The spinless Salpeter equation for a particle of mass 2 in a potential that changes its power

In the continuum in three dimensions (ħ = c = 1), H = √(p² + 4) + V(r), with V = 0.5r√(1 + r). Bound the lowest level E for ℓ = 0, 1 and 3. Gaps are relative to the kinetic energy, without the rest mass.

Bounds are rounded outwards (lower ones down, upper ones up). Gaps and other percentages come from the printed numbers.

Two local substitutes for the root give lower bounds. One is Herbst's inequality, which in the sector ℓ is |p| ≥ C/r with C = 2Γ(ℓ/2 + 1)²/Γ(ℓ/2 + ½)². It's applied after √(p² + 4) ≥ s|p| + 2√(1 − s²) for any s in [0, 1]. The other uses that the square root is operator monotone: for any φ(r), 4 + p² ≥ M = 4 + φ′ + (2ℓ + 2)φ/r − φ², so H ≥ V + √M if M ≥ 0. From above, the root lies below each tangent (4 + p² + μ²)/(2μ), which gives a Schrödinger operator, and Ritz's method can take it exactly in momentum space. All bounds are proved in interval arithmetic. Brackets show the gap to the best bound on the other side.

For ℓ = 0, where the kinetic energy is about 0.476 (uncertified):
- With C = 2/π and s = 0.46, V + 0.46C/r ≥ 0.8668, with its minimum at r ≈ 0.62, and the mass adds about 1.7758, so E ≥ 2.642 (104%).
- φ = 7.2r/(4 + r²) gives M = 4 + 21.6/(4 + r²) − 66.24r²/(4 + r²)² and E ≥ 3.065 (15%), tightest at r ≈ 0 and 1.3.
- φ = 3.5r/(4 + r²) + 2r/(2 + r) gives M = 4 + 6/(2 + r) + 10.5/(4 + r²) − 2r/(2 + r)² − 4r²/(2 + r)² − 14r²/((2 + r)(4 + r²)) − 19.25r²/(4 + r²)² and E ≥ 3.100 (7.3%), tightest at r ≈ 0 and 1.0.
- The best φ solves a Klein–Gordon problem: a validated node count shows 4 + p² ≥ max(3.1291 − V, 0)², so E ≥ 3.1291 (1.2%).
- The nonrelativistic tangent μ = 2 adds 2 to the level of p²/4 + V, at most 1.21024, so E ≤ 3.2103 (17%).
- The tangent μ = 2.48 adds about 2.04645 to the level of p²/4.96 + V, at most 1.11353, so E ≤ 3.1600 (6.5%).
- The radial function e^(−1.6r) has ⟨V⟩ ≈ 0.69677 and ⟨p²⟩ = 2.56, so Jensen's inequality would put its kinetic term below 2.56125. Its momentum density, ∝ p²/(p² + 2.56)⁴, gives about 2.49480, so E ≤ 3.1916 (13%).
- Polynomials of 4, 6 and 8 terms times e^(−3r) give E ≤ 3.135214, 3.134818 and 3.134815 (1.6 s).
So 3.1291 ≤ E ≤ 3.134815, a gap of 1.2%. The last Ritz step gained under 0.1% of that.

For ℓ = 1, where the kinetic energy is about 0.731 (uncertified):
- With C = π/2 and s = 0.61, V + 0.61C/r ≥ 1.664, with its minimum at r ≈ 1.0, and the mass adds about 1.5848, so E ≥ 3.248 (60%).
- φ = 7.3r/(4 + r²) gives M = 4 + 36.5/(4 + r²) − 67.89r²/(4 + r²)² and E ≥ 3.606 (11%), tightest at r ≈ 1.3.
- φ = 3.6r/(4 + r²) + 0.97r e^(−0.2r) gives M = 4 + 4.85e^(−0.2r) − 0.194r e^(−0.2r) − 0.9409r²e^(−0.4r) + 18/(4 + r²) − 6.984r²e^(−0.2r)/(4 + r²) − 20.16r²/(4 + r²)² and E ≥ 3.649 (5.4%), tightest at r ≈ 1.4.
- The best φ gives E ≥ 3.6831 (0.78%).
- The nonrelativistic tangent μ = 2 adds 2 to the level of p²/4 + V, at most 1.83289, so E ≤ 3.8329 (20%).
- The tangent μ = 2.73 adds about 2.09760 to the level of p²/5.46 + V, at most 1.62188, so E ≤ 3.7195 (5.0%).
- The radial function r e^(−2r) has ⟨V⟩ ≈ 0.98111 and ⟨p²⟩ = 4, so Jensen's inequality would put its kinetic term below 2.82843. Its momentum density, ∝ p⁴/(p² + 4)⁶, gives about 2.75936, so E ≤ 3.7405 (7.9%).
- Polynomials of 4, 6 and 8 terms times r e^(−4r) give E ≤ 3.688882, 3.688785 and 3.688782 (1.6 s).
So 3.6831 ≤ E ≤ 3.688782, a gap of 0.78%. The last Ritz step gained under 0.1% of that.

For ℓ = 3, where the kinetic energy is about 1.19 (uncertified):
- With C = 9π/8 and s = 0.75, V + 0.75C/r ≥ 2.946, with its minimum at r ≈ 1.6, and the mass adds about 1.323, so E ≥ 4.26 (32%).
- φ = 9r/(4 + r²) gives M = 4 + 81/(4 + r²) − 99r²/(4 + r²)² and E ≥ 4.51 (11%), tightest at r ≈ 1.7.
- φ = 4.2r/(4 + r²) + 21.4r/(25 + r²) gives M = 4 + 37.8/(4 + r²) + 192.6/(25 + r²) − 26.04r²/(4 + r²)² − 179.76r²/((25 + r²)(4 + r²)) − 500.76r²/(25 + r²)² and E ≥ 4.595 (3.7%), tightest at r ≈ 0 and 1.8.
- The best φ gives E ≥ 4.6341 (0.40%).
- The nonrelativistic tangent μ = 2 adds 2 to the level of p²/4 + V, at most 2.95539, so E ≤ 4.9554 (27%).
- The tangent μ = 3.2 adds 2.225 to the level of p²/6.4 + V, at most 2.44944, so E ≤ 4.6745 (3.4%).
- The radial function r³ e^(−2.6r) has ⟨V⟩ ≈ 1.471743 and ⟨p²⟩ = 6.76, so Jensen's inequality would put its kinetic term below 3.28025. Its momentum density, ∝ p⁸/(p² + 6.76)¹⁰, gives about 3.210661, so E ≤ 4.6825 (4.1%).
- Polynomials of 4, 6 and 8 terms times r³ e^(−4r) give E ≤ 4.639955, 4.638877 and 4.638848 (1.7 s).
So 4.6341 ≤ E ≤ 4.638848, a gap of 0.40%. The last Ritz step gained 0.61% of that.

The step from ℓ = 0 to ℓ = 1 is therefore between 0.548 and 0.560.